Magnetization steps of spins 1/2 on a triangulated polyhedron with 15 vertices

All 15 sites have spin s = 1/2. H = Σ J Sᵢ·Sⱼ over 39 bonds:
J = 1 on the path 1–2–…–15, 1–6, 1–7, 1–8, 2–5, 2–6, 2–8, 3–5, 3–8, 3–9, 4–9, 4–10, 5–10, 5–11, 6–11, 6–12, 7–12, 7–13, 8–13, 9–13, 9–14, 10–14, 11–14, 11–15, 12–15, 13–15
Bound the lowest energy E(S) of each total spin. With M the total Sᶻ, which M are provably the ground state's in H − hM?

Bounds on E(S) are rounded outwards (lower ones down, upper ones up), and the largest ε is rounded up. Gaps, steps and percentages come from the printed numbers.

The polarized state has E(15/2) = 39×0.25 = 9.75. A magnon Σ uᵢS⁻ᵢ lowers this by ε if εuᵢ = Σⱼ J sⱼ(uᵢ − uⱼ). Here Σⱼ J sⱼ is 2 on {1,4,15}, 2.5 on {2,3,7,10,12,14} and 3 on {5,6,8,9,11,13}, which leads to ε(ε − 5/2)(ε − 7/2)(ε² − 5ε + 23/4)(ε⁵ − 14ε⁴ + (301/4)ε³ − (1535/8)ε² + (1823/8)ε − 1563/16)² = 0. The largest ε is just under 4.1062 (2-fold). Magnons are bosons whose hard cores and SᶻSᶻ repulsion (J > 0) only raise the energy, so E(15/2 − k) ≥ 9.75 − 4.1062k, and ε is the saturation field.

For S = 9/2, split H − 3.75M into solvable pieces, whose minima add up to a lower bound. S(A) sums the spins on the sites A. M′ is a piece's own M:
  0.25 S(1,2,6)² − 0.75M′ is least at spin 1/2: 0.25×0.75 − 0.75×(1/2) = −0.1875; likewise S(1,7,8)², S(3,4,9)², S(4,5,10)², S(11,12,15)² and S(13,14,15)²
  0.25 S(1,2,8)² − 0.75M′ is least at spin 1/2: 0.25×0.75 − 0.75×(1/2) = −0.1875; likewise S(1,6,7)², S(3,4,5)², S(4,9,10)², S(11,14,15)² and S(12,13,15)²
  0.25 S(2,3,5)² − 0.75M′ is least at spin 1/2: 0.25×0.75 − 0.75×(1/2) = −0.1875; likewise S(2,3,8)², S(6,7,12)², S(7,12,13)², S(9,10,14)² and S(10,11,14)²
  0.25 S(2,5,6)² − 0.75M′ is least at spin 1/2: 0.25×0.75 − 0.75×(1/2) = −0.1875; likewise S(3,8,9)², S(5,10,11)², S(6,11,12)², S(7,8,13)² and S(9,13,14)²
  0.25 S(5,6,11)² is least at spin 1/2: 0.25×0.75 = 0.1875; likewise S(8,9,13)²
Bonds in several pieces get their full J: 2×0.5 = 1 on 1–2, 1–6, 2–3, 2–5, 2–6, 2–8, 5–6 (and bonds equivalent by symmetry). The pieces' fields total 4×0.75 = 3 on 1, 4, 15; 5×0.75 = 3.75 on 2, 3, 5…14. The field missing on single spins costs at most 3×0.75×(1/2) = 1.125. Subtract the squares' s(s+1) terms, 14.625. The sum is −6×0.1875 − 6×0.1875 − 6×0.1875 − 6×0.1875 + 2×0.1875 − 1.125 − 14.625 = −19.875, so at M = S, E(S) ≥ −19.875 + 3.75S.

A moment bound minimizes ⟨H⟩ requiring only ⟨O†O⟩ ≥ 0 for spin polynomials O of a given degree, and that S² acts as S(S+1) in the moments used. From degree 2 it also uses two facts about a sector's lowest state: ⟨[H, Sᵢ·Sⱼ×Sₖ]⟩ = 0, and ⟨[O, [H, O]]⟩ ≥ 0 for O = Σ c Sᵢ·Sⱼ. At S = 9/2 the sizes are 21 (<0.1 s) and 735 (2 s) moments. Certified bounds on E(S), with the pieces retuned for each S:
S | multiplets | magnons ≥ | pieces ≥ | degree 1 ≥ | degree 2 ≥ | trial ≤
13/2 | 14 | 5.643 | 5.312 | −2.109 | 5.500 | 5.644
11/2 | 90 | 1.537 | 0.875 | −5.152 | 1.636 | 1.929
9/2 | 350 | −2.569 | −3.000 | −7.624 | −1.521 | −1.221
7/2 | 910 | −6.675 | −6.750 | −9.571 | −4.016 | −3.549
5/2 | 1638 | −10.781 | −9.750 | −11.078 | −5.906 | −5.365
3/2 | 2002 | −14.888 | −9.750 | −12.155 | −7.221 | −6.677
1/2 | 1430 | −18.994 | −9.750 | −12.802 | −7.958 | −7.393

Relative to the spectrum's width, about 9.75 + 7.393 = 17.143, the worst gaps to the trial energies are 68% for magnons (at S = 1/2), 26% for pieces (at S = 5/2), 45% for degree 1 (at S = 13/2) and 3.3% for degree 2 (at S = 1/2).

M = S is lowest wherever its trial energy − hS is below the lower bound − hS′ of every other spin S′. That proves these steps below saturation:
  M = 1/2 between h = 0 and −7.221 + 7.393 = 0.172
  M = 9/2 between h = −1.221 + 4.016 = 2.795 and 1.636 + 1.221 = 2.857
  M = 11/2 between h = 1.929 + 1.521 = 3.45 and 5.643 − 1.929 = 3.714
  M = 13/2 between h = 5.644 − 1.636 = 4.008 and 9.75 − 5.644 = 4.106
The widest of these, at 11/15 of the full M, spans 6.4% of the saturation field. The table leaves M = 3/2, 5/2 and 7/2 undecided.